Bounds on He₄H₂⁸⁺ (regular octahedron, R = 1.25 bohr) carried over from other molecules

Two electrons move in the continuum around fixed nuclei: He(1) and He(2) are the poles of a regular octahedron with every edge R, and He(3), H(1), He(4) and H(2) go round its equator, where R = 1.25. In atomic units Ĥ = h₁ + h₂ + 1/r₁₂, with h = −∇²/2 − 2/r_He(1) − 2/r_He(2) − 2/r_He(3) − 1/r_H(1) − 2/r_He(4) − 1/r_H(2). Energies omit the nuclear repulsion, 8·2/1.25 + 4·4/1.25 + 1/1.7678 + 2·4/1.7678 ≈ 30.691. The point group is D4h, with He(1) at (0, −0.88, 0) and H(1) at (0, 0, 0.88) and the others placed by symmetry. How well do certified results for other charges and sizes bound the energy E of its lowest singlet and triplet, with no new integral?

Bounds are rounded outwards (lower ones down, upper ones up), with L/κ and its weighted sum rounded down and the cost of missing charge up. Percentages come from the printed numbers.

Let another molecule have the certified lower bound L, and fit on some of these centres when enlarged κ times. Scaling gives κT − ΣZ/r + 1/r₁₂ ≥ L/κ with its charges Z, where T is the kinetic energy. Averaging over equivalent placings shares those charges out. From a library of solved molecules of comparable charge and size, a linear program picks some, with weights w that use no more repulsion than Ĥ has (Σw ≤ 1), and leave a share t = 1 − Σwκ ≥ 0 of T. If charges totalling z are missing once w is rounded down, they and tT are bounded like a hydrogenic atom, which costs z²/t for singlets and 5z²/(8t) for triplets. Then E is at least Σ wL/κ less that cost. Each row names a molecule, its charges and the centres that it is put on, and κ is the first two centres' distance here over that in the molecule (rounded up if irrational).

singlets of diatomics | L | κ | Z at He(1) | Z at H(1) | L/κ | w
Li₂⁴⁺ (3, 3) on He(1), He(2) | −10.670 | 1.767767/3 ≈ 0.58926 | 1.5 | 0 | −18.108 | 0.6
O₂¹⁴⁺ (8, 8) on He(1), He(2) | −76.025 | 1.767767/1.25 ≈ 1.41422 | 4 | 0 | −53.758 | 0.171
O₂¹⁴⁺ (8, 8) on He(1), He(2) | −79.077 | 1.767767/1 ≈ 1.76777 | 4 | 0 | −44.733 | 0.103
O₂¹⁴⁺ (8, 8) on H(1), H(2) | −79.077 | 1.767767/1 ≈ 1.76777 | 0 | 8 | −44.733 | 0.125
weighted sum |  | 0.99843918 | 1.996 | 1 | −30.2566 | 0.999

With z = 4·0.004 and t = 0.00156082, E ≥ −30.2566 − 0.1641 = −30.4207.

singlets of up to five centres | L | κ | Z at He(1) | Z at H(1) | L/κ | w
He₅⁸⁺ (2, 2, 2, 2, 2) on H(1), He(1), He(3), He(2), He(4) | −17.819 | 1.25/1.25 = 1 | 2 | 1 | −17.819 | 1
weighted sum |  | 1 | 2 | 1 | −17.8190 | 1

No charge is missing, so E ≥ −17.8190.

singlets of up to six centres | L | κ | Z at He(1) | Z at H(1) | L/κ | w
He₆¹⁰⁺ (2, 2, 2, 2, 2, 2) on He(1), He(2), He(3), H(1), He(4), H(2) | −21.488 | 1.767767/1.767767 = 1 | 2 | 2 | −21.488 | 1/3
He₄H⁷⁺ (1, 2, 2, 2, 2) on H(1), He(1), He(3), He(2), He(4) | −15.513 | 1.25/1.25 = 1 | 2 | 0.5 | −15.513 | 2/3
weighted sum |  | 1 | 2 | 1 | −17.5047 | 1

No charge is missing, so E ≥ −17.5047. From above, the library's best singlet trial function for this shape, that of H₆⁴⁺ (1, 1, 1, 1, 1, 1) on He(1), He(2), He(3), H(1), He(4), H(2), with κ = 0.625, has T ≤ 1.250, 1/r₁₂ ≤ 0.588 and Σ1/r ≥ 1.327 at He(1)/He(2)/He(3)/H(1)/He(4)/H(2), so E ≤ 1.250/0.625² + (0.588 − 10·1.327)/0.625 ≤ −17.091.

triplets of diatomics | L | κ | Z at He(1) | Z at H(1) | L/κ | w
Li₂⁴⁺ (3, 3) on He(1), He(2) | −10.670 | 1.767767/3 ≈ 0.58926 | 1.5 | 0 | −18.108 | 0.303
Li₂⁴⁺ (3, 3) on H(1), H(2) | −10.670 | 1.767767/3 ≈ 0.58926 | 0 | 3 | −18.108 | 0.09
C₂¹⁰⁺ (6, 6) on He(1), He(2) | −43.352 | 1.767767/1.5 ≈ 1.17852 | 3 | 0 | −36.786 | 0.514
O₂¹⁴⁺ (8, 8) on H(1), H(2) | −79.057 | 1.767767/1 ≈ 1.76777 | 0 | 8 | −44.722 | 0.091
weighted sum |  | 0.99820553 | 1.9965 | 0.998 | −30.0942 | 0.998

With z = 4·0.0035 + 2·0.002 and t = 0.00179447, E ≥ −30.0942 − 0.1129 = −30.2071.

triplets of up to five centres | L | κ | Z at He(1) | Z at H(1) | L/κ | w
He₅⁸⁺ (2, 2, 2, 2, 2) on H(1), He(1), He(3), He(2), He(4) | −16.246 | 1.25/1.25 = 1 | 2 | 1 | −16.246 | 1
weighted sum |  | 1 | 2 | 1 | −16.2460 | 1

No charge is missing, so E ≥ −16.2460.

triplets of up to six centres | L | κ | Z at He(1) | Z at H(1) | L/κ | w
He₆¹⁰⁺ (2, 2, 2, 2, 2, 2) on He(1), He(2), He(3), H(1), He(4), H(2) | −19.671 | 1.767767/1.767767 = 1 | 2 | 2 | −19.671 | 1/3
He₄H⁷⁺ (1, 2, 2, 2, 2) on H(1), He(1), He(3), He(2), He(4) | −14.257 | 1.25/1.25 = 1 | 2 | 0.5 | −14.257 | 2/3
weighted sum |  | 1 | 2 | 1 | −16.0617 | 1

No charge is missing, so E ≥ −16.0617. From above, the library's best triplet trial function for this shape, that of He₅H⁹⁺ (2, 2, 2, 2, 2, 1) on He(1), He(2), He(3), H(1), He(4), H(2), with κ = 1, has T ≤ 5.353, 1/r₁₂ ≤ 0.760 and Σ1/r ≥ 2.266 at He(1)/He(2)/He(3)/He(4), 2.084 at H(1) and 1.693 at H(2), so E ≤ 5.353 + (0.760 − 8·2.266 − 2.084 − 1.693) ≤ −15.792.

Solving this system directly shows the losses. In brackets is each bound's distance from the direct upper bound, relative to the ionization energy (the ion's ground energy, from a separate trial function, less this level's upper bound: −9.212 + 17.360 = 8.148 for ¹A₁g, −9.212 + 15.975 = 6.763 for ³Eu):

spin | direct enclosure | direct, without electron repulsion | carried lower bounds | carried upper bound
singlet | [−17.360956, −17.360703] | −18.426 (13%) | −30.4207 (160%), −17.8190 (5.6%), −17.5047 (1.8%) | −17.091 (3.3%)
triplet | [−15.975507, −15.975375] | −16.724 (11%) | −30.2071 (210%), −16.2460 (4.0%), −16.0617 (1.3%) | −15.792 (2.7%)

The carried bounds alone put the triplet at least 1.0293 above the singlet.